When does the finite-range well r²(1 − r⁶) first bind in four dimensions, ℓ = 0? Pointwise and averaged bounds

Take H = −∇² − g v(r) (ħ = 1, mass ½) in the continuum in four dimensions, with v(r) = r²(1 − r⁶) for r < 1 and v = 0 beyond. Bound states with ℓ = 0 appear at g = g₁, g₂, …. Write the radial function at zero energy as f, and bound g₁ by iterating from f₀ = 1 − 2r/3. Compare the start 1 − r²/2, and the case of ℓ = 1.

Bounds are rounded outwards (lower ones down, upper ones up), and Temple's parameter ρ is rounded down. Errors and gaps come from the printed numbers.

Let h = Gf be the bounded solution of −h″ − 3h′/r = v f on r ≤ 1 with h′(1) = −2h(1), which joins on to the radial function 1/r² outside. G has a positive kernel and eigenvalues 1/gⱼ, so g₁ lies between the extremes of f/Gf for any positive f (Collatz–Wielandt). Put fₙ₊₁ = Gfₙ.

v f₀ = r² − 2r³/3 − r⁸ + 2r⁹/3
f₁ = 17/440 − r⁴/24 + 2r⁵/105 + r¹⁰/120 − 2r¹¹/429
f₀/f₁ has an interior minimum just above 16.48 at r ≈ 0.80, and has its maximum 1/(17/440) = 440/17 ≈ 25.882 at r = 0.
v f₁ = 17r²/440 − r⁶/24 + 2r⁷/105 − 17r⁸/440 + r¹²/20 − 356r¹³/15015 − r¹⁸/120 + 2r¹⁹/429
f₂ = 2527/1123200 − 17r⁴/10560 + r⁸/1920 − 2r⁹/10395 + 17r¹⁰/52800 − r¹⁴/4480 + 356r¹⁵/3828825 + r²⁰/52800 − 2r²¹/207207
f₁/f₂ has an interior minimum just above 16.835 at r ≈ 0.92, and has its maximum (17/440)/(2527/1123200) = 477360/27797 ≈ 17.173 at r = 0. Then f₃ is found in the same way, but not written out.

G is symmetric, so aᵢ₊ⱼ = ∫₀¹ r³ v fᵢ fⱼ dr depends only on i + j, and each aₖ/aₖ₊₁ is a Rayleigh quotient above g₁.
a₀ = 1/6 − 4/21 + 1/18 − 1/12 + 4/39 − 2/63 = 1/52 ≈ 0.01923077
a₁ ≈ 0.0011370017, a₀/a₁ ≈ 16.91358
a₂ ≈ 0.000067327117, a₁/a₂ ≈ 16.88772
a₃ ≈ 3.9873016×10⁻⁶, a₂/a₃ ≈ 16.88538
a₄ ≈ 2.3614277×10⁻⁷, a₃/a₄ ≈ 16.88513

Temple's inequality needs a number ρ ≤ g₂. Here Tr G = ∫₀¹ r v dr/2 = 3/40 = 0.075, so g₁ ≤ a₁/a₂ ≤ 16.89 gives g₂ ≥ 1/(3/40 − 1/16.89) ≥ 63.3. With ρ = 63.3, g₁ ≥ (ρaₖ₊₁ − aₖ)/(ρaₖ₊₂ − aₖ₊₁) if the numerator is positive, and k = 0 gives about 0.0527414/0.00312480. The row for fₙ gives the extremes of fₙ₋₁/fₙ, and then Temple's lower and Rayleigh's upper bound from the unrounded moments up to a₂ₙ, each pair with its relative gap.

iterate | least ratio | greatest | gap/g₁ | Temple | Rayleigh | gap/g₁
f₁ | 16.48 | 25.9 | 56% | 16.8783 | 16.8878 | 0.056%
f₂ | 16.835 | 17.18 | 2.0% | 16.885039 | 16.885131 | 0.00054%
f₃ | 16.8773 | 16.911 | 0.20% | 16.88509658 | 16.88509789 | 7.8×10⁻⁶%

A validated node count gives 16.88509738 < g₁ < 16.88509739, and g₂ ≈ 137.2. Measured from the middle of that interval, the last step divided the least ratio's error by 6.4 and Rayleigh's by 67. Knowing g₂ ≥ 137 would raise Temple's bound at f₂ to 16.8850954, and cut its error from 0.00035% to 0.000012%.

Starting instead from f₀ = 1 − r²/2:
v f₀ = r² − r⁴/2 − r⁸ + r¹⁰/2
f₁ = 13/240 − r⁴/24 + r⁶/96 + r¹⁰/120 − r¹²/336
f₀/f₁ has an interior minimum just above 16.55 at r ≈ 0.68, and has its maximum 1/(13/240) = 240/13 ≈ 18.462 at r = 0.
v f₁ = 13r²/240 − r⁶/24 − 7r⁸/160 + r¹²/20 − 3r¹⁴/224 − r¹⁸/120 + r²⁰/336
f₂ = 6319/1971200 − 13r⁴/5760 + r⁸/1920 + 7r¹⁰/19200 − r¹⁴/4480 + r¹⁶/21504 + r²⁰/52800 − r²²/177408
f₁/f₂ has an interior minimum just above 16.859 at r ≈ 0.62, and has its maximum (19/672)/(247/147840) = 220/13 ≈ 16.923 at r = 1.
a₀ = 1/6 − 1/8 + 1/40 − 1/12 + 1/14 − 1/64 = 263/6720 ≈ 0.03913690
a₁ = 4453/1921920 ≈ 0.002316954, a₀/a₁ = 75218/4453 ≈ 16.89153
a₂ ≈ 0.00013721577, a₁/a₂ ≈ 16.88548
So a₁/a₂ gives g₁ ≤ 16.88548, an error of 0.0023% instead of 0.016%, and f₁/f₂ lies between 16.859 and 16.924, a gap of 0.38% instead of 2.0%.

For ℓ = 1, the radial function is r f, −h″ − 5h′/r = v f with h′(1) = −4h(1), and aᵢ₊ⱼ = ∫₀¹ r⁵ v fᵢ fⱼ dr. From f₀ = 1 − 4r/5:
v f₀ = r² − 4r³/5 − r⁸ + 4r⁹/5
f₁ = 69/4400 − r⁴/32 + 4r⁵/225 + r¹⁰/140 − 4r¹¹/825
f₀/f₁ has an interior minimum just above 39 at r ≈ 0.71, and has its maximum 1/(69/4400) = 4400/69 ≈ 63.768 at r = 0.
v f₁ = 69r²/4400 − r⁶/32 + 4r⁷/225 − 69r⁸/4400 + 43r¹²/1120 − 56r¹³/2475 − r¹⁸/140 + 4r¹⁹/825
f₂ = 38839/101606400 − 69r⁴/140800 + r⁸/3072 − 4r⁹/26325 + 69r¹⁰/616000 − 43r¹⁴/282240 + 56r¹⁵/705375 + r²⁰/67200 − 4r²¹/433125
f₁/f₂ has an interior minimum just above 40.28 at r ≈ 0.67, and has its maximum (69/4400)/(38839/101606400) = 17527104/427229 ≈ 41.025 at r = 0.
a₀ = 1/8 − 8/45 + 8/125 − 1/14 + 8/75 − 1/25 = 407/63000 ≈ 0.006460317
a₁ = 7631/47880000 ≈ 0.0001593776, a₀/a₁ = 309320/7631 ≈ 40.53466
a₂ ≈ 3.937368×10⁻⁶, a₁/a₂ ≈ 40.47821
a₃ ≈ 9.728423×10⁻⁸, a₂/a₃ ≈ 40.47283
a₄ ≈ 2.403728×10⁻⁹, a₃/a₄ ≈ 40.47223
Tr G = 3/80 = 0.0375 and g₁ ≤ a₁/a₂ ≤ 40.48 allow ρ = 78.1. Temple's quotient at f₂ is about (3.6605302×10⁻⁶)/(9.0446930×10⁻⁸), so the moments give 40.47158 ≤ g₁ ≤ 40.472228, while f₁/f₂ lies between 40.28 and 41.03. These gaps are 0.0016% and 1.9% of the node count's g₁ ≈ 40.472.